Weighted clusters for the spin-1/2 Heisenberg model on the hyperoctagon lattice

Spins 1/2 sit on the infinite hyperoctagon lattice (the cubic three-coordinated net (10,3)-a). Its 3D cell has four sites (A1 to A4), and A3(0,1,0) is A3 shifted by (0,1,0) cells. Each cell's six bonds are equivalent, with J = 1: A1–A2, A1–A3(0,1,0), A1–A4(0,0,−1), A2–A3, A2–A4, A3–A4(1,0,0).
H = Σ J Sᵢ·Sⱼ counts each bond once, with ħ = 1. Bound the ground-state energy per site, e.

Bounds are rounded outwards (lower ones down, upper ones up), and a tiny safety margin can shift even round values. Gaps and percentages come from the printed numbers.

Let c be the mean of ⟨S·S⟩ over the bonds. Then e = 1.5 c. Adding angular momenta shows 3c ≥ −5/4 on a three-arm star (A1, A2, A3(0,1,0), A4(0,0,−1)). Multiplying by 0.5 gives e ≥ −0.6250.

Any state bounds e from above. These repeat a unit along the given cell vectors, perhaps with commuting or disjoint gates on top, so that interval arithmetic can evaluate them on the infinite lattice.
optimized unit | repeated by | e ≤
eight unentangled spins | (1,1,0) (1,0,1) (0,1,1) | −0.375 + 10⁻⁶
eight spins with 12 commuting gates exp(−iθSᶻSᶻ), one a bond, in local axes | (1,1,0) (1,0,1) (0,1,1) | −0.5191
one 16-site cluster | (1,1,2) (1,−1,0) (0,1,−1) | −0.4942
one 16-site cluster joined by four 4-site gates | (2,2,0) (1,0,1) (0,1,1) | −0.5349

For Anderson's cluster bound, spread one cell's total coupling, 6 for c, over the matching terms in a cluster, to make an operator W. Averaged over its symmetry copies, ⟨W⟩ = 4e in the ground state, so e ≥ λ/4 for its lowest eigenvalue λ. The weights can be tuned, and other terms added with weights that cancel over equivalent places, since neither changes that average. These are six of 35 clusters tried with tuned weights, each the best trade-off of bound and simplicity in its size range, except V, picked as a weaker contrast:
I, A1 with its three neighbours: A1, A2, A3(0,1,0), A4(0,0,−1)
II, A1 with its three neighbours and four further sites: A1, A2, A3(0,1,0), A4(0,0,−1), A2(0,1,0), A2(0,0,−1), A3(−1,0,−1), A4(1,1,0)
III, A1 with its three neighbours and six further sites: A1, A2, A3(0,1,0), A4(0,0,−1), A3, A4, A2(0,1,0), A2(0,0,−1), A3(−1,0,−1), A4(1,1,0)
IV, A1 with its three neighbours and eight further sites: A1, A2, A3(0,1,0), A4(0,0,−1), A2(0,1,0), A2(0,0,−1), A3(−1,0,−1), A4(1,1,0), A3, A4, A3(−1,0,0), A4(1,0,0)
V, a decagon with two of its ten neighbours: A1, A2, A3, A4(1,0,0), A2(1,0,0), A1(1,0,0), A4(1,0,−1), A3(0,0,−1), A2(0,0,−1), A4(0,0,−1), A4, A2(1,0,−1)
VI, a bond with its four neighbours and eight further sites: A1, A2, A3, A4, A3(0,1,0), A4(0,0,−1), A3(−1,0,0), A4(1,0,0), A3(−1,0,−1), A4(1,1,0), A1(0,−1,0), A1(0,0,1), A2(0,1,0), A2(0,0,−1)

The table has certified lower bounds on e, with the number of free weights in brackets. The gap is from a row's best bound to the best trial state's energy, relative to that energy's magnitude, 0.5349.
cluster | sites | bonds | equal weights | tuned weights | added pair terms | added four-site terms | gap | seconds
I | 4 | 3 | −0.6251 | none free | none free | none free | 17% | <0.1
II | 8 | 7 | −0.6361 | −0.5982 (3) | −0.5719 (9) | −0.5700 (37) | 6.6% | 0.3
III | 10 | 9 | −0.6059 | −0.5810 (1) | −0.5697 (3) | −0.5692 (11) | 6.4% | 0.2
IV | 12 | 11 | −0.6452 | −0.5805 (5) | −0.5696 (25) | not run | 6.5% | 0.8
V | 12 | 12 | −0.6556 | −0.6201 (3) | −0.5861 (9) | −0.5847 (34) | 9.3% | 1
VI | 14 | 13 | −0.6102 | −0.5774 (3) | −0.5692 (15) | not run | 6.4% | 2
On III, tuned weights close 35% of the gap from −0.6059, added pair terms 16% and added four-site terms 0.70%. The 10 sites of III beat the 12 of V by 0.0155.

Number the sites of VI from 1 to 14. Each row's terms share its weight evenly.
for | terms | equal weight | mean in a ground state of that W | tuned weight
c | 1–2 | 6/13 | −0.494 | 1.16
c | 1–5, 1–6, 2–3, 2–4 | 24/13 | −0.267 | 3.12
c | 3–8, 4–7, 5–10, 6–9 | 24/13 | −0.466 | 0.86
c | 3–11, 4–12, 5–13, 6–14 | 24/13 | −0.466 | 0.86
Equal weights let c be −0.494 on 1–2 but −0.267 on the equivalent 1–5. Tuning gives these two terms the weights 1.2 and 0.78, and both means become −0.385 in a mixture of the tuned W's lowest states. For total Sᶻ = 0, 1, 2, 3, 4, W's lowest levels are −2.3094, −2.2950, −2.2621, −2.1900, −1.9112, and no other sector goes below the least of them. With these rounded weights, interval Cholesky factorization proves W ≥ −2.3094, so e ≥ −0.5774.

That optimum still tells apart operators that the lattice makes equivalent. Added terms equalize the set below, the best of up to four tried, using four of the twelve further free weights.
added terms | mean beforehand | weight
S·S on 1–3, 1–4, 2–5, 2–6 | 0.188 | −0.36
S·S on 1–9, 1–10, 2–7, 2–8 | 0.193 | −0.28
S·S on 1–13, 1–14, 2–11, 2–12 | 0.193 | −0.28
S·S on 3–4, 5–6 | 0.204 | 0.3
S·S on 7–12, 8–11, 9–14, 10–13 | 0.250 | 0.62
The four earlier weights are now 1.11, 3.11, 0.89, 0.89. With this rounding, W ≥ −2.2769, so e ≥ −0.5693, a gain of 0.0081. The table's −0.5692 comes from a separate certificate, with all 15 free weights tuned to seven decimals.

The best lower bound is the table's entry for III with added four-site terms, whose certificate isn't printed. So −0.5692 ≤ e ≤ −0.5349, which is 0.1599 to 0.1942 below the unentangled state's −0.375. Quantum Monte Carlo on 864 sites at temperature 1/40 gives an uncertified −0.5405 ± 0.0001, 84% of the way from the lower bound to the upper.